Critical couplings of the well r³/(1 + r)¹⁰, from Birman–Schwinger traces

In the continuum in three dimensions, H = −∇² − g v(r) (ħ = 1, mass ½), with v(r) = r³/(1 + r)¹⁰. Bound states with ℓ = 0 appear at couplings g₁ < g₂ < …. Bound the first two from the sums Tₙ = Σⱼ gⱼ⁻ⁿ, then repeat for v multiplied by 1/(1 + r)² and for v multiplied by r/(1 + r).

Bounds are rounded outwards (lower ones down, upper ones up). Percentages come from the printed numbers.

At zero energy the reduced radial function obeys f″ = −g v f. Starting from f(∞) = 1, it is regular when the Jost function D(g), its value at r = 0, vanishes. With y = 1 + r and f = Σ(−g)ⁿfₙ, f₀ = 1, the step from v fₙ to fₙ₊₁ turns y^(−p) into y^(2−p)/((p − 1)(p − 2)). With D = Σ(−g)ⁿdₙ:

v f₀ = 1/y⁷ − 3/y⁸ + 3/y⁹ − 1/y¹⁰
f₁ = 1/(30y⁵) − 1/(14y⁶) + 3/(56y⁷) − 1/(72y⁸)
d₁ = 1/30 − 1/14 + 3/56 − 1/72 = 1/630 ≈ 0.001587302
v f₁ = 1/(30y¹²) − 6/(35y¹³) + 103/(280y¹⁴) − 19/(45y¹⁵) + 23/(84y¹⁶) − 2/(21y¹⁷) + 1/(72y¹⁸)
f₂ = 1/(3300y¹⁰) − 1/(770y¹¹) + 103/(43680y¹²) − 19/(8190y¹³) + 23/(17640y¹⁴) − 1/(2520y¹⁵) + 1/(19584y¹⁶)
d₂ = 1/3300 − 1/770 + 103/43680 − 19/8190 + 23/17640 − 1/2520 + 1/19584 = 1979/3430627200 ≈ 5.768624×10⁻⁷
d₃ ≈ 9.078060×10⁻¹¹, d₄ ≈ 7.938238×10⁻¹⁵, d₅ ≈ 4.411441×10⁻¹⁹

Decimals are shown rounded, and later steps use unrounded values. D is the determinant Π(1 − g/gⱼ) of a positive kernel, so T₁ = d₁, T₂ = d₁T₁ − 2d₂, and so on by Newton's identities:

T₂ = 1/396900 − 1979/1715313600 = 4217/3087564480 ≈ 1.3658014×10⁻⁶
T₃ = 4217/1945165622400 − 1979/2161295136000 + 85741/314828658144000 ≈ 1.5246259×10⁻⁹
T₄ ≈ 2.4200411×10⁻¹² − 7.8787956×10⁻¹³ + 1.4409618×10⁻¹³ − 3.1752952×10⁻¹⁴ ≈ 1.7445048×10⁻¹²
T₅ ≈ 2.0031494×10⁻¹⁵

Positivity means Tₙ^(−1/n) < g₁ < Tₙ₋₁/Tₙ. By Bonferroni's inequalities, the first zero of D cut off at order n is a lower bound for odd n and an upper one for even n. A validated node count gives 870.29952 < g₁ < 870.29953, and brackets give each printed bound's relative error, from the middle of that interval.

n | Tₙ^(−1/n) | Tₙ₋₁/Tₙ | zero at order n
1 | 630 (28%) | none | 630 (28%)
2 | 855 (1.8%) | 1163 (34%) | 977 (12%)
3 | 868.8 (0.17%) | 896 (3.0%) | 864.8 (0.63%)
4 | 870.12 (0.021%) | 874.0 (0.43%) | 870.58 (0.032%)
5 | 870.276 (0.0027%) | 870.89 (0.068%) | 870.2901 (0.0011%)

Four traces also define a 2×2 Ritz problem, (T₁ − gT₂)(T₃ − gT₄) = (T₂ − gT₃)², or g² − 11806.80g + 9535744 = 0. Its roots G₁ ≈ 872.0595 and G₂ ≈ 10935 give g₁ ≤ 872.1, 2.1 times closer than T₃/T₄, and g₂ ≤ 10935. Taking G₂⁻⁴ ≈ 6.99×10⁻¹⁷ out of T₄ raises that trace's bound from 870.1256 to g₁ ≥ 870.1343, which removes 5.0% of its error. Taking G₁⁻² ≈ 1.31495×10⁻⁶ out of T₂ gives g₂ ≥ 4434, which is 15% below the node count's g₂ ≈ 5209.4.

For v multiplied by 1/(1 + r)²:
v f₀ = 1/y⁹ − 3/y¹⁰ + 3/y¹¹ − 1/y¹²
f₁ = 1/(56y⁷) − 1/(24y⁸) + 1/(30y⁹) − 1/(110y¹⁰)
d₁ = 1/56 − 1/24 + 1/30 − 1/110 = 1/2310 ≈ 0.0004329004
v f₁ = 1/(56y¹⁶) − 2/(21y¹⁷) + 89/(420y¹⁸) − 97/(385y¹⁹) + 223/(1320y²⁰) − 2/(33y²¹) + 1/(110y²²)
f₂ = 1/(11760y¹⁴) − 1/(2520y¹⁵) + 89/(114240y¹⁶) − 97/(117810y¹⁷) + 223/(451440y¹⁸) − 1/(6270y¹⁹) + 1/(46200y²⁰)
d₂ = 307/7520990400 ≈ 4.081909×10⁻⁸
d₃ ≈ 1.643832×10⁻¹², d₄ ≈ 3.654966×10⁻¹⁷
T₂ = 1/5336100 − 307/3760495200 = 25/236373984 ≈ 1.057646×10⁻⁷
T₃ = 5/109204780608 − 307/17373487824000 + 697883/141515481835728000 ≈ 3.304643×10⁻¹¹
T₄ ≈ 1.430582×10⁻¹⁴ − 4.317215×10⁻¹⁵ + 7.116156×10⁻¹⁶ − 1.461987×10⁻¹⁶ ≈ 1.055402×10⁻¹⁴
Then g² − 44414.15g + 1.290470×10⁸ = 0, so 3119.96 ≤ g₁ ≤ 3125.5 and, from T₂, 17159 ≤ g₂ ≤ 41289.

For v multiplied by r/(1 + r):
v f₀ = 1/y⁷ − 4/y⁸ + 6/y⁹ − 4/y¹⁰ + 1/y¹¹
f₁ = 1/(30y⁵) − 2/(21y⁶) + 3/(28y⁷) − 1/(18y⁸) + 1/(90y⁹)
d₁ = 1/30 − 2/21 + 3/28 − 1/18 + 1/90 = 1/1260 ≈ 0.0007936508
v f₁ = 1/(30y¹²) − 8/(35y¹³) + 289/(420y¹⁴) − 107/(90y¹⁵) + 271/(210y¹⁶) − 284/(315y¹⁷) + 499/(1260y¹⁸) − 1/(10y¹⁹) + 1/(90y²⁰)
f₂ = 1/(3300y¹⁰) − 2/(1155y¹¹) + 289/(65520y¹²) − 107/(16380y¹³) + 271/(44100y¹⁴) − 71/(18900y¹⁵) + 499/(342720y¹⁶) − 1/(3060y¹⁷) + 1/(30780y¹⁸)
d₂ = 3739/26665329600 ≈ 1.402195×10⁻⁷
d₃ ≈ 1.064319×10⁻¹¹, d₄ ≈ 4.472497×10⁻¹⁶
T₂ = 1/1587600 − 3739/13332664800 = 1553/4444221600 ≈ 3.494425×10⁻⁷
T₃ = 1553/5599719216000 − 3739/33598315296000 + 1357067/42501868849440000 ≈ 1.979796×10⁻¹⁰
T₄ ≈ 1.5712665×10⁻¹³ − 4.899867×10⁻¹⁴ + 8.44698×10⁻¹⁵ − 1.78900×10⁻¹⁵ ≈ 1.147860×10⁻¹³
Then g² − 23948.73g + 3.826180×10⁷ = 0, so 1718.03 ≤ g₁ ≤ 1721.4 and, from T₂, 9141 ≤ g₂ ≤ 22228.

In these two cases node counts give g₁ ≈ 3120.41 and 1718.31, and g₂ ≈ 20012 and 10695, so g₂/g₁ goes from 5.99 to 6.41 and 6.22. Bargmann's 1/T₁ now falls short of g₁ by 26% and 27%, and T₂^(−1/2) by 1.5% and 1.6%.